Dicke model of 10 qubits with a direct dipole coupling

N = 10 qubits with Pauli matrices X, Y, Z couple to an untruncated mode through q = a + a† and y = ΣXᵢ/√N. In units of a's quantum,
H = a†a + ΣZᵢ + 0.4qy + 0.25y².
Enclose the ground energy E over all spin sectors, and ⟨q²⟩.

Bounds and percentage ranges are rounded outwards (lower ends down, upper ends up). Gaps and percentage errors come from the printed numbers.

With |A|² = A†A, a†a = |a − a†|²/4 + q²/4 − 1/2, so the commuting coordinates x = (q, y) have the potential xᵀKx/4, with K = [1, 0.8; 0.8, 1]. The qubits' splitting is Δ = 2. If their total spin were an oscillator (Holstein–Primakoff), the squared frequencies would be the eigenvalues of diag(1, 2)(K + diag(0, 2)), so z² − 7z + 4.72 = 0 and z ≈ 0.756, 6.24. The unrounded roots estimate E as (Σ√z − 3)/2 − 10 ≈ −9.8158747. A product state with ⟨X⟩ = 0, and each mode in its best Gaussian state, gives E ≤ −9.75000. Ritz's method on 891 permutation-symmetric states about it gives E ≤ −9.81505, a gain of C ≈ 0.0651.

From below, subtract |A|²/4 for one operator A on each mode and each qubit, as if the ground state were a Gaussian in x.
For a: A = (a − a†) + 0.94q + 0.24y. Its commutator leaves (0.94 − 1)/2 = −0.03.
For a qubit: A = −icY + 1.39(X − y/√10) + (0.34q + 1.69y)/√10. Its own X has the weight 1.39 + (1.69 − 1.39)/10 = 1.42, so c = 2/1.42 ≈ 1.408451 makes the commutator supply Z. In the sum over the group, Σ(X − y/√N)² = N − y² and its cross terms cancel, so the group costs 10(c² + 1.39²)/4 ≤ 9.78959.
Let W's rows be the linear forms in x that end each A. What is left of K is
K + diag(0, 1.39²) − WᵀW = [0.0008, −0.0002; −0.0002, 0.0184].
That is positive semidefinite, with the nonzero pivots 8.0e-4, 0.018, so E ≥ −0.03 − 9.78959 = −9.81959.

With more digits, and with parts of W left out:
restriction | lower bound | gap/C | time
no x in the mode's A (adiabatic) | −10.274 | 7.0 | 20 ms
W diagonal | −10.200 | 5.9 | 10 ms
no q in the qubits' A | −9.914 | 1.5 | 10 ms
no y in the mode's A | −9.832 | 0.26 | 10 ms
no restriction | −9.81522 | 0.0026 | 10 ms
The oscillator estimate is too low by 1.0% to 1.3% of C.

Re-optimized squares give H + 0.01q² ≥ −9.80416 and H − 0.01q² ≥ −9.82657. Subtracting E ≤ −9.81505 and dividing shows 1.089 ≤ ⟨q²⟩ ≤ 1.152 in the ground state, where a's vacuum has 1.

With one thing changed, and C taken afresh in each row:
change | product state's energy (⟨X⟩ = 0) | oscillator estimate | E | gap/C
mode–qubit couplings × 0.25 | −9.750000 | −9.777632 | [−9.776018, −9.775976] | 0.0016
× 0.5 | −9.750000 | −9.784880 | [−9.783445, −9.783387] | 0.0017
× 0.75 | −9.750000 | −9.797381 | [−9.796256, −9.796164] | 0.0020
× 1.5 | −9.75000 | −9.87729 | [−9.87825, −9.87756] | 0.0054
× 2 | −9.7500 | −10.0104 | [−10.0142, −10.0075] | 0.026
each N × 4 | −39.750000 | −39.815875 | [−39.815714, −39.815672] | 6.4e-4
each N × 20 | −199.7500000 | −199.8158747 | [−199.8158437, −199.8158345] | 1.4e-4